Quantum free energy of scalar vibrations on a three-dimensional net with coordination 3 and 5 at T = 1/2

The infinite net has sites A, B, C and D in each cell (r₁,r₂,r₃). The bonds are A–B, A–B(0,1,0), A–D, A–D(0,−1,0), A–D(0,0,−1), B–C(−1,0,0), C–D, C–D(0,−1,0) and their translates, where a bare letter means cell 0. Each site has one displacement u, with mass 1. Bonds have energy ½κ(u − u′)², with κ = 1 on every bond. With ħ and Boltzmann's constant 1, bound W, the excess of the quantum over the classical free energy per mode.

Bounds are rounded outwards (lower ones down, upper ones up), and the gaps between them come from the printed numbers.

W is the mean of g = T ln(sinh y/y), y = √x, over the eigenvalues x = ω² of D, the matrix of force constants. As a sum of T ln(1 + x/ν²) over Matsubara frequencies ν, g(x) has derivatives of alternating sign. The absolute entries of D map the site weights (2, 1, 1, 2) to (18, 8, 8, 18), at most 9 times as much, so x ≤ 9.

Summing the squares in a row of Dᵏ gives the diagonal of D²ᵏ.
At A and D, D²: 5² + 5×1² = 30; D⁴: 30² + 3×10² + 2×8² + 3×2² + 10×1² = 1350; D⁶: 196² + 2×86² + 84² + 2×57² + 2×28² + 26² + 4×15² + 4×13² + 2×11² + 2×4² + 2×3² + 7×2² + 14×1² = 70916.
At B and C, D²: 3² + 3×1² = 12; D⁴: 12² + 2×8² + 6² + 2² + 8×1² = 320; D⁶: 58² + 2×57² + 32² + 26² + 4×13² + 4×11² + 2×3² + 8×2² + 12×1² = 12784.

For k = 0, 1, …, the moments mₖ = ⟨xᵏ⟩ begin 1, 4, 21, 127, 835, 5799, 41850, 310636. The means of (9 − x)xᵏ begin 5, 15, 62, 308, 1716, 10341.

A Gauss, Radau or Lobatto rule replaces the spectrum by a few weighted nodes with the same moments up to order K, fixing none, one or both ends of x's range as nodes. The others are the roots of a polynomial that is orthogonal under the weight which vanishes at those ends. The rule integrates a Hermite interpolant of g, whose remainder has one sign, so rules with a node at 0 give lower bounds and the others upper bounds.
K = 1: Lobatto gives (5/9) g(0) + (4/9) g(9), so W ≥ 0.267.
   Gauss gives g(4), so W ≤ 0.298.
K = 2: Radau gives (5/21) g(0) + (16/21) g(21/4), so W ≥ 0.2890.
   Radau gives (5/6) g(3) + (1/6) g(9) ≈ 0.19075 + 0.10048, so W ≤ 0.2913.
K = 3: Lobatto gives (85/558) g(0) + 0.74569 g(62/15) + (67/657) g(9) ≈ 0 + 0.22858 + 0.06148, so W ≥ 0.29006.
   Gauss, from the roots of 5x² − 43x + 67, gives 0.56649 g((43 − √509)/10) + 0.433514 g((43 + √509)/10) ≈ 0.090654 + 0.199667, so W ≤ 0.29033.
K = 4: Radau, from the roots of 67x² − 673x + 1406, gives (121/1406) g(0) + 0.600286 g(2.96343) + 0.313654264 g(7.08134585) ≈ 0 + 0.13585895 + 0.15436597, so W ≥ 0.290224.
   Radau, from the roots of 85x² − 610x + 776, gives 0.4436791 g(1.652771) + 0.500586 g(5.52370) + (121/2171) g(9) ≈ 0.0580564 + 0.1985955 + 0.0336013, so W ≤ 0.290254.
K = 5: Lobatto, from the roots of 194x² − 1661x + 2882, gives 0.05872 g(0) + 0.508586 g(2.41795) + 0.393548 g(6.14390) + 0.039149 g(9) ≈ 0 + 0.095294 + 0.171342 + 0.023602, so W ≥ 0.290238.
   Gauss, from the roots of 121x³ − 1599x² + 5838x − 5140, gives 0.321878 g(1.29438) + 0.4783882 g(4.315171) + 0.1997338 g(7.605324) ≈ 0.0333337 + 0.1524305 + 0.1044779, so W ≤ 0.290243.

Gaps are relative to the last row's midpoint, W ≈ 0.290.
K | W ≥ | W ≤ | gap/W
6 | 0.29024064 | 0.29024110 | 0.00016%
7 | 0.290240836 | 0.290240901 | 2.2×10⁻⁵%
These rules and 16 exact moments took 0.1 s. The Wigner–Kirkwood series begins 1/3 − 7/120 + 127/5670 − 167/15120 ≈ 0.2864. At K = 6, knowing only x ≤ 18 gives W ≤ 0.29024144, and having no ceiling W ≤ 0.29024209, which multiply the gap by 1.7 and 3.2.

The derivatives of √x and ln x alternate too, so the K = 7 rules put the zero-point energy per mode at 0.9496 ≤ ⟨ω⟩/2 ≤ 0.9545. For the classical free energy T⟨ln(ω/T)⟩ they give only the upper bound 0.6412, since the lower rule has a node at ω = 0.